Two-electron density-matrix bounds for methyl isocyanate (CH₃NCO), (10e, 8o)

The model geometry is Cs, with these bond lengths in Å: C1–N 1.41; C2–N 1.19; C2–O 1.16; C1–H1, C1–H3 1.09; C1–H2 1.09. Angles: C2–N–C1 148°, O–C2–N 169°, H2–C1–N 108°, H1–C1–N 111°. Dihedrals: H1–C1–N–C2 −61°, O–C2–N–C1 180°, C2–N–C1–H2 180°. H is the Coulomb Hamiltonian of 10 electrons in the 8 natural orbitals of a ¹A′ CASSCF/def2-SVP solution, with 10 inner orbitals (9 a′, 1 a″) kept full. This finite model is defined by its integrals in double precision, and its lower bounds say nothing about the continuum.

Orbitals (Cs labels; main atomic weights):
1 (a′): σ(C1–N); N 2p 38%, C1 2p 34%
2 (a″): π(C2–N, C2–O); O 2p 43%, C2 2p 40%
3 (a′): π(C2–N, C2–O); C2 2p 38%, O 2p 38%
4 (a″): mixed; N 2p 57%, O 2p 38%
5 (a′): nonbonding; N 2p 52%, O 2p 41%
6 (a′): π*(C2–N, C2–O); C2 2p 54%, N 2p 21%
7 (a″): π*(C2–N, C2–O); C2 2p 55%, N 2p 25%
8 (a′): σ*(C1–N); C1 2p 41%, N 2p 25%, C1 2s 15%

The determinant Φ with occupations |22222000⟩ lies at −206.6276 hartree. E is H's lowest singlet eigenvalue, in millihartree (mEh) from there, and −E will be called the correlation energy. How closely does each positivity condition bound E, and what does it forbid?

Energy bounds are rounded outwards (lower ones down, upper ones up). The gaps and percentages that follow come from the printed numbers, and are rounded down where marked ≥.

⟨H⟩ is linear in the one- and two-electron density matrices (the moments), so its minimum under conditions that every state obeys is a lower bound, here certified in interval arithmetic. The minimizing moments are called the optimum. With annihilators a, occupations n = a†a and their total N, ⟨B†B⟩ ≥ 0 for any linear combination B of monomials aa (D), a†a† (Q) or a†a (G). For aaa (T1) or a†aa (T2), the three-electron terms cancel in ⟨B†B + BB†⟩ ≥ 0. The moments are spin-invariant, and obey the sum rules ⟨X(N − 10)⟩ = ⟨XS_z⟩ = 0 for X = 1 or a†a. So the 10 electrons form 15 singlet and 30 triplet pairs, and the 6 holes 6 and 9. The 583 distinct moments fill blocks of these sizes.
operators | A′ | A″
D, Q, spin 0 | 21 | 15
D, Q, spin 1 | 13 | 15
G, spin 0 | 34 | 30
G, spin 1 | 34 | 30
T1, spin 1/2 | 85 | 83
T1, spin 3/2 | 25 | 31
T2, spin 1/2 | 260 | 252
T2, spin 3/2 | 110 | 114

H couples Φ by V = 212 mEh to a function with occupations |22211110⟩ that lies Δ = 1236 above it, so those two alone reach about Δ/2 − √(V² + Δ²/4) = −35. Full CI (606 ¹A′ functions) gives a state Ψ with the leading weights |22222000⟩ 0.934, |22211110⟩ 0.019, |22220200⟩ 0.0090, |22202020⟩ 0.0086, |21122110⟩ 0.0065, |02222002⟩ 0.0048 and occupations 1.984, 1.984, 1.981, 1.958, 1.957, 0.062, 0.059, 0.016. Ψ proves E ≤ −107.540 and is numerically exact, so a lower bound's gap to that is its own slack. Among cheaper upper bounds, CISD (73 functions) gives −97.0, CISDT (239 functions) gives −104.5 and CISDTQ (464 functions) gives −107.32.

In the ladder, Pauli caps each spin orbital at one electron. An eigenvalue is the least value of a condition's mean square over B with coefficients of norm 1, and the last column has those below −10⁻⁵ of the next two conditions, at each optimum.
conditions | E ≥ | gap | gap over −E | seconds | eigenvalues
D | −10248 | 10140.46 | 9429% | 0.1 | Q −4.0, G −20
D+Pauli | −7212 | 7104.46 | 6606% | 0.1 | Q −1.0, G −7.2
DQ | −492 | 384.46 | 358% | 0.1 | G −1.0, T1 −0.33
DG | −139.9 | 32.36 | 30% | 0.2 | Q −0.051, T1 −0.046
DQG | −116.03 | 8.49 | 7.9% | 0.2 | T1 −0.0046, T2 −0.0081
DQG+T1 | −112.68 | 5.14 | 4.8% | 0.5 | T2 −0.0050
DQG+T2 | −107.871 | 0.331 | 0.31% | 3.6 | –
DQG+T1+T2 | −107.871 | 0.331 | 0.31% | 4.2 | –

D alone lets orbital 1 [σ(C1–N)] hold 4.20 electrons, and Pauli closes 30% of the D gap.

The D+Pauli optimum violates Q, for example on orbital 4 [mixed]. For B = a†₄↑a†₄↓, B†B = (1−n₄↑)(1−n₄↓) = 1 − n₄↑ − n₄↓ + n₄↑n₄↓ has the mean 0.009 in Ψ, but −0.890 in that optimum. In all, Q closes 95% of the D+Pauli gap. Imposing this inequality alone gains next to nothing.

The DQ optimum violates G, for example on orbitals 2 [π(C2–N, C2–O)], 7 [π*(C2–N, C2–O)] and 8 [σ*(C1–N)]. Take B₁ = a†₇↑a₈↓ and B₂ = a†₂↑a₈↓.
rounded mean of | Ψ | DQ
B₁†B₁ = (1−n₇↑)n₈↓ = n₈↓ − n₇↑n₈↓ | 0.007 | 0.012
B₂†B₂ = (1−n₂↑)n₈↓ = n₈↓ − n₂↑n₈↓ | 0.000 | −0.011
B₁†B₂ = −n₈↓a†₂↑a₇↑ | 0.000 | −0.105
The last column's −0.011 for B₂ is already impossible, and the cross term makes it worse. For B = B₁ + B₂, ⟨B†B⟩ = 0.012 − 0.011 − 2×0.105 = −0.209, against 0.007 in Ψ. In all, G closes 98% of the DQ gap. Imposing this 2×2 block alone gives E ≥ −487, or 1.3% of the gain from G. All of G on these 3 orbitals gives E ≥ −484, or 2.1% of that gain.

The DG optimum violates Q, for example on orbitals 3 [π(C2–N, C2–O)], 5 [nonbonding] and 6 [π*(C2–N, C2–O)]. Take B₁ = a†₆↑a†₆↓, B₂ = a†₅↑a†₅↓ and B₃ = a†₃↑a†₃↓.
rounded mean of | Ψ | DG
B₁†B₁ = (1−n₆↑)(1−n₆↓) = 1 − n₆↑ − n₆↓ + n₆↑n₆↓ | 0.954 | 0.948
B₂†B₂ = (1−n₅↑)(1−n₅↓) = 1 − n₅↑ − n₅↓ + n₅↑n₅↓ | 0.010 | 0.011
B₃†B₃ = (1−n₃↑)(1−n₃↓) = 1 − n₃↑ − n₃↓ + n₃↑n₃↓ | 0.005 | 0.011
B₁†B₂ = a₆↓a₆↑a†₅↑a†₅↓ = a†₅↑a†₅↓a₆↓a₆↑ | −0.094 | −0.128
B₁†B₃ = a₆↓a₆↑a†₃↑a†₃↓ = a†₃↑a†₃↓a₆↓a₆↑ | −0.065 | −0.117
B₂†B₃ = a₅↓a₅↑a†₃↑a†₃↓ = a†₃↑a†₃↓a₅↓a₅↑ | 0.006 | −0.006
For B = B₁ + 3B₂ + 3B₃, the last column gives ⟨B†B⟩ = 0.948 + 9×0.011 + 9×0.011 − 6×0.128 − 6×0.117 − 18×0.006 = −0.432, against 0.243 in Ψ. In all, Q closes 74% of the DG gap. Imposing this 3×3 block alone gives E ≥ −138.2, or 7.1% of the gain from Q. All of Q on these 3 orbitals gives E ≥ −136.6, or 14% of that gain.

The DQG optimum violates T1, for example on orbitals 1 [σ(C1–N)], 4 [mixed] and 8 [σ*(C1–N)]. For B = a₈↑a₄↓a₁↑ (braces are anticommutators), {B†, B} = n₁↑n₄↓n₈↑ + (1−n₁↑)(1−n₄↓)(1−n₈↑) = 1 − n₁↑ − n₄↓ − n₈↑ + n₁↑n₄↓ + n₁↑n₈↑ + n₄↓n₈↑ has the mean 0.0008 in Ψ, but −0.0018 in that optimum. In all, T1 closes 39% of the DQG gap. Imposing this inequality alone gives E ≥ −115.90, or 3.9% of the gain from T1. All of T1 on these 3 orbitals gives E ≥ −115.88, or 4.5% of that gain.

The DQG optimum violates T2, for example on orbitals 1 [σ(C1–N)], 7 [π*(C2–N, C2–O)] and 8 [σ*(C1–N)]. For B = a†₇↓a₈↑a₁↑, {B†, B} = n₁↑(1−n₇↓)n₈↑ + (1−n₁↑)n₇↓(1−n₈↑) = n₇↓ − n₁↑n₇↓ + n₁↑n₈↑ − n₇↓n₈↑ has the mean 0.001 in Ψ, but −0.002 in that optimum. In all, T2 closes 96% of the DQG gap. Imposing this inequality alone gives E ≥ −115.88, or 1.8% of the gain from T2. All of T2 on these 3 orbitals gives E ≥ −115.81, or 2.7% of that gain.

The DQG+T1 optimum violates T2, for example on orbitals 2, 3 [π(C2–N, C2–O)], 4 [mixed], 5 [nonbonding] and 6, 7 [π*(C2–N, C2–O)]. Take B₁ = a†₅↓a₆↑a₄↑, B₂ = a†₃↓a₆↑a₂↑ and B₃ = a†₆↓a₇↑a₆↑.
rounded mean of | Ψ | DQG+T1
{B₁†, B₁} = n₄↑(1−n₅↓)n₆↑ + (1−n₄↑)n₅↓(1−n₆↑) = n₅↓ − n₄↑n₅↓ + n₄↑n₆↑ − n₅↓n₆↑ | 0.01997 | 0.02295
{B₂†, B₂} = n₂↑(1−n₃↓)n₆↑ + (1−n₂↑)n₃↓(1−n₆↑) | 0.00932 | 0.01169
{B₃†, B₃} = n₆↑(1−n₆↓)n₇↑ + (1−n₆↑)n₆↓(1−n₇↑) | 0.01216 | 0.00905
{B₁†, B₂} = [n₆↑ + (1−n₆↑)]a†₃↓a†₄↑a₅↓a₂↑ = a†₃↓a†₄↑a₅↓a₂↑ | −0.00051 | 0.00097
{B₁†, B₃} = −[n₆↑ + (1−n₆↑)]a†₄↑a†₆↓a₇↑a₅↓ = −a†₄↑a†₆↓a₇↑a₅↓ | 0.01280 | 0.01353
{B₂†, B₃} = −[n₆↑ + (1−n₆↑)]a†₂↑a†₆↓a₇↑a₃↓ = −a†₂↑a†₆↓a₇↑a₃↓ | 0.00484 | 0.00507
For B = 2B₁ + B₂ − 3B₃, the last column gives ⟨B†B + BB†⟩ = 4×0.02295 + 0.01169 + 9×0.00905 + 4×0.00097 − 12×0.01353 − 6×0.00507 = −0.00396, against 0.01396 in Ψ. In all, T2 closes 94% of the DQG+T1 gap. Imposing this 3×3 block alone gains next to nothing. All of T2 on these 6 orbitals gives E ≥ −111.58, or 23% of the gain from T2.

The optima's moments, here and above, are uncertified. In this selection, n with no arrow counts both spins, and S is an orbital's spin.
rounded mean of | Ψ | DQG+T1+T2 | DQG+T1 | DQG | DQ
n₁ | 1.984 | 1.984 | 1.984 | 1.982 | 1.827
n₂ | 1.984 | 1.983 | 1.980 | 1.980 | 1.838
n₃ | 1.981 | 1.981 | 1.978 | 1.978 | 1.840
n₄ | 1.958 | 1.957 | 1.953 | 1.952 | 1.649
n₅ | 1.957 | 1.957 | 1.953 | 1.952 | 1.638
n₆ | 0.062 | 0.062 | 0.068 | 0.069 | 0.441
n₇ | 0.059 | 0.060 | 0.066 | 0.067 | 0.389
n₈ | 0.016 | 0.016 | 0.019 | 0.020 | 0.377
a†₆↑a†₆↓a₅↓a₅↑ | −0.094 | −0.094 | −0.102 | −0.103 | −0.333
a†₇↑a†₇↓a₄↓a₄↑ | −0.092 | −0.092 | −0.100 | −0.101 | −0.332
a†₈↑a†₈↓a₁↓a₁↑ | −0.071 | −0.072 | −0.073 | −0.079 | −0.129
S₄·S₇ | −0.016 | −0.015 | −0.015 | −0.017 | 0.004
S₅·S₆ | −0.016 | −0.015 | −0.015 | −0.016 | −0.001

So −107.871 ≤ E ≤ −107.540. CISD provably holds at least 97.0/116.03 ≥ 83.5% of the correlation energy by DQG, and 97.0/107.871 ≥ 89.9% by DQG+T1+T2.